What does it cost to align the spins of Tl¹⁰⁺?

The thallium ion Tl¹⁰⁺ has 71 electrons and a fixed nucleus, with H = Σᵢ(−½∇ᵢ² − 81/rᵢ) + W (continuum, nonrelativistic, atomic units), where W sums 1/rᵢⱼ over 2485 pairs. Bound the lowest energy E(S) at total spin S = 1/2, 11/2, 23/2, 33/2, 43/2, 53/2, 61/2, 69/2 and 71/2, and compare it with the ground state's, E₀.

Bounds, including those on the percentage cost of full polarization, are rounded outwards (lower ones down, upper ones up). Gaps and percentages come from the printed numbers.

The Hartree–Fock determinant [Xe] 4f¹⁴ 5d³ ⁴F gives E₀ ≤ −18933. A multiplet of spin S or more has a component with 71/2 + S electrons up and 71/2 − S down, which fill levels separately. Without W, shell n holds n² of each at −3280.5/n²:

S | up, by shell | down, by shell | Σ 1/(2n²) | E(S) ≥
1/2 | 1 + 4 + 9 + 16 + 6 | 1 + 4 + 9 + 16 + 5 | 211/50 | −27688
11/2 | 1 + 4 + 9 + 16 + 11 | 1 + 4 + 9 + 16 | 211/50 | −27688
23/2 | 1 + 4 + 9 + 16 + 17 | 1 + 4 + 9 + 10 | 1661/400 | −27245
33/2 | 1 + 4 + 9 + 16 + 22 | 1 + 4 + 9 + 5 | 3277/800 | −26876
43/2 | 1 + 4 + 9 + 16 + 25 + 2 | 1 + 4 + 9 | 145/36 | −26427
53/2 | 1 + 4 + 9 + 16 + 25 + 7 | 1 + 4 + 4 | 275/72 | −25060
61/2 | 1 + 4 + 9 + 16 + 25 + 11 | 1 + 4 | 263/72 | −23966
69/2 | 1 + 4 + 9 + 16 + 25 + 15 | 1 | 77/24 | −21050
71/2 | 1 + 4 + 9 + 16 + 25 + 16 | 0 | 49/18 | −17861

This already excludes S = 71/2 for the ground state. Smearing the 71 electrons to Gaussians of width s lowers their repulsion, and their difference from a screening charge (charges q shaped like exp(−r²/a²)) has a positive Coulomb energy. Dropping that square gives Onsager's inequality W ≥ Σᵢu(rᵢ) − D, with u(r) = maxₛ[Σq erf(r/√(a² + s²))/r − 1/(√(2π)s)] and D = ΣΣqq′/√(π(a² + a′²)). That leaves independent electrons, whose lowest levels we add up. In −½∇² − 81/r + u with no condition on the spin, (q, a) = (3.7, 0.026), (14.4, 0.095), (31.6, 0.29), (21.1, 0.7) gives D ≤ 7058.39 and, per electron, the lower bounds 1s² −2862.23, 2s² −490.49, 2p⁶ −473.92, 3s² −122.80, 3p⁶ −114.59, 3d¹⁰ −98.88, 4s² −32.75, 4p⁶ −29.08, 4d¹⁰ −22.20, 4f¹⁴ −12.83, 5s² −10.62, 5p⁶ −9.28, 5d³ −6.97, so E₀ ≥ −12210.33 − 7058.39 ≥ −19269.

Refitting the screening for each S, and taking a determinant of that spin, brackets each excitation energy:

S | determinant | E(S) ≤ | E(S) ≥ | E(S) − E₀
1/2 | [Xe] 4f¹⁴ 5d³ | −18933 | −19269 | 0 to 336
11/2 | [Kr] 4d¹⁰ 4f¹⁴ 5s 5p³ 5d⁵ 6s 6p | −18920 | −19254 | 0 to 349
23/2 | [Kr] 4d¹⁰ 4f⁸ 5s 5p³ 5d⁵ 5f⁷ 6s | −18866 | −19190 | 0 to 403
33/2 | [Kr] 4d⁶ 4f⁷ 5s 5p³ 5d⁵ 5f⁷ 6s 6p³ 6d² | −18765 | −19077 | 0 to 504
43/2 | [Ar] 3d¹⁰ 4s 4p³ 4d⁵ 4f⁷ 5s 5p³ 5d⁵ 5f⁷ 5g² 6s 6p³ 6d⁵ | −18605 | −18902 | 31 to 664
53/2 | [Ar] 3d⁵ 4s 4p³ 4d⁵ 4f⁷ 5s 5p³ 5d⁵ 5f⁷ 5g⁷ 6s 6p³ 6d⁵ | −18037 | −18307 | 626 to 1232
61/2 | [Ne] 3s 3p³ 3d⁵ 4s 4p³ 4d⁵ 4f⁷ 5s 5p³ 5d⁵ 5f⁷ 5g⁹ 6s 6p³ 6d⁵ 6f² | −17478 | −17722 | 1211 to 1791
69/2 | 1s² 2s 2p³ 3s 3p³ 3d⁵ 4s 4p³ 4d⁵ 4f⁷ 5s 5p³ 5d⁵ 5f⁷ 5g⁹ 6s 6p³ 6d⁵ 6f⁶ | −15352 | −15541 | 3392 to 3917
71/2 | 1s 2s 2p³ 3s 3p³ 3d⁵ 4s 4p³ 4d⁵ 4f⁷ 5s 5p³ 5d⁵ 5f⁷ 5g⁹ 6s 6p³ 6d⁵ 6f⁷ | −12395 | −12553 | 6380 to 6874

Here are the certificates for four of these rows. For S = 33/2, (q, a) = (3.7, 0.026), (14.2, 0.095), (26.8, 0.27), (25.5, 0.86) and D ≤ 6385.87 (the unrounded sum of self-energies near 210, 847, 1061, 302 and cross terms near 602, 412, 124, 1500, 472, 855). For S = 43/2, (q, a) = (3.4, 0.025), (12.6, 0.088), (24.5, 0.24), (29.5, 0.86) and D ≤ 6116.38 (the unrounded sum of self-energies near 184, 720, 998, 404 and cross terms near 528, 390, 132, 1363, 485, 913). For S = 61/2, (q, a) = (2.9, 0.023), (10.6, 0.079), (21.7, 0.27), (34.7, 0.81) and D ≤ 5253.56 (the unrounded sum of self-energies near 146, 567, 696, 593 and cross terms near 422, 262, 140, 923, 510, 995). For S = 71/2, (q, a) = (3.4, 0.039), (12.6, 0.14), (27, 0.39), (27.8, 1) and D ≤ 4435.09 (the unrounded sum of self-energies near 118, 452, 746, 308 and cross terms near 333, 264, 107, 926, 391, 789). Lower bounds on the filled levels:

subshell | S = 33/2 | S = 43/2 | S = 61/2 | S = 71/2
1s | 1↑ 1↓ −2876.06 | 1↑ 1↓ −2882.63 | 1↑ 1↓ −2920.38 | 1↑ −3009.58
2s | 1↑ 1↓ −503.96 | 1↑ 1↓ −510.17 | 1↑ 1↓ −543.00 | 1↑ −588.00
2p | 3↑ 3↓ −487.48 | 3↑ 3↓ −493.77 | 3↑ 3↓ −527.91 | 3↑ −579.54
3s | 1↑ 1↓ −135.35 | 1↑ 1↓ −140.83 | 1↑ −161.33 | 1↑ −179.37
3p | 3↑ 3↓ −127.22 | 3↑ 3↓ −132.79 | 3↑ −154.37 | 3↑ −174.34
3d | 5↑ 5↓ −111.71 | 5↑ 5↓ −117.45 | 5↑ −141.72 | 5↑ −164.51
4s | 1↑ 1↓ −42.21 | 1↑ −46.15 | 1↑ −54.43 | 1↑ −61.55
4p | 3↑ 3↓ −38.53 | 3↑ −42.49 | 3↑ −51.05 | 3↑ −58.70
4d | 5↑ 1↓ −31.69 | 5↑ −35.70 | 5↑ −44.92 | 5↑ −53.15
4f | 7↑ −22.57 | 7↑ −26.76 | 7↑ −37.14 | 7↑ −45.11
5s | 1↑ −14.88 | 1↑ −16.62 | 1↑ −19.18 | 1↑ −21.88
5p | 3↑ −13.32 | 3↑ −15.01 | 3↑ −17.57 | 3↑ −20.38
5d | 5↑ −10.54 | 5↑ −12.11 | 5↑ −14.66 | 5↑ −17.48
5f | 7↑ −7.14 | 7↑ −8.53 | 7↑ −10.94 | 7↑ −13.38
5g | empty | 2↑ −5.14 | 9↑ −6.56 | 9↑ −8.30
6s | 1↑ −6.46 | 1↑ −7.04 | 1↑ −7.75 | 1↑ −8.51
6p | 3↑ −5.85 | 3↑ −6.39 | 3↑ −7.07 | 3↑ −7.81
6d | 2↑ −4.81 | 5↑ −5.27 | 5↑ −5.89 | 5↑ −6.52
6f | empty | empty | 2↑ −4.48 | 7↑ −4.82

So E(33/2) ≥ −12690.92 − 6385.87 ≥ −19077, E(43/2) ≥ −12785.31 − 6116.38 ≥ −18902, E(61/2) ≥ −12467.60 − 5253.56 ≥ −17722 and E(71/2) ≥ −8117.37 − 4435.09 ≥ −12553. As −18902 > −18933, every ground state of Tl¹⁰⁺ has S ≤ 41/2. S = 33/2 is not excluded: its determinant is 168 above the best one, but its gap is 312. Between neighbouring rows the bounds prove E(43/2) < E(53/2), E(53/2) < E(61/2), E(61/2) < E(69/2) and E(69/2) < E(71/2).

Each gap, split by evaluating the steps in the determinant, against its exchange energy X (uncertified):

S | gap | smearing loss | dropped square | the rest | X | gap/X
1/2 | 336 | 146 | 188 | 2 | 346 | 0.97
11/2 | 334 | 145 | 186 | 3 | 346 | 0.97
23/2 | 324 | 140 | 181 | 3 | 342 | 0.95
33/2 | 312 | 134 | 175 | 3 | 337 | 0.93
43/2 | 297 | 127 | 167 | 3 | 335 | 0.89
53/2 | 270 | 114 | 154 | 2 | 322 | 0.84
61/2 | 244 | 101 | 140 | 3 | 318 | 0.77
69/2 | 189 | 76 | 111 | 2 | 294 | 0.64
71/2 | 158 | 58 | 98 | 2 | 274 | 0.58

From S = 1/2 to 71/2 the antiparallel pairs, which no Fermi hole keeps apart, go from 1260 to 0, and the smearing loss from 42% to 21% of X. Full polarization costs between 33.6% and 35.7% of the total binding energy.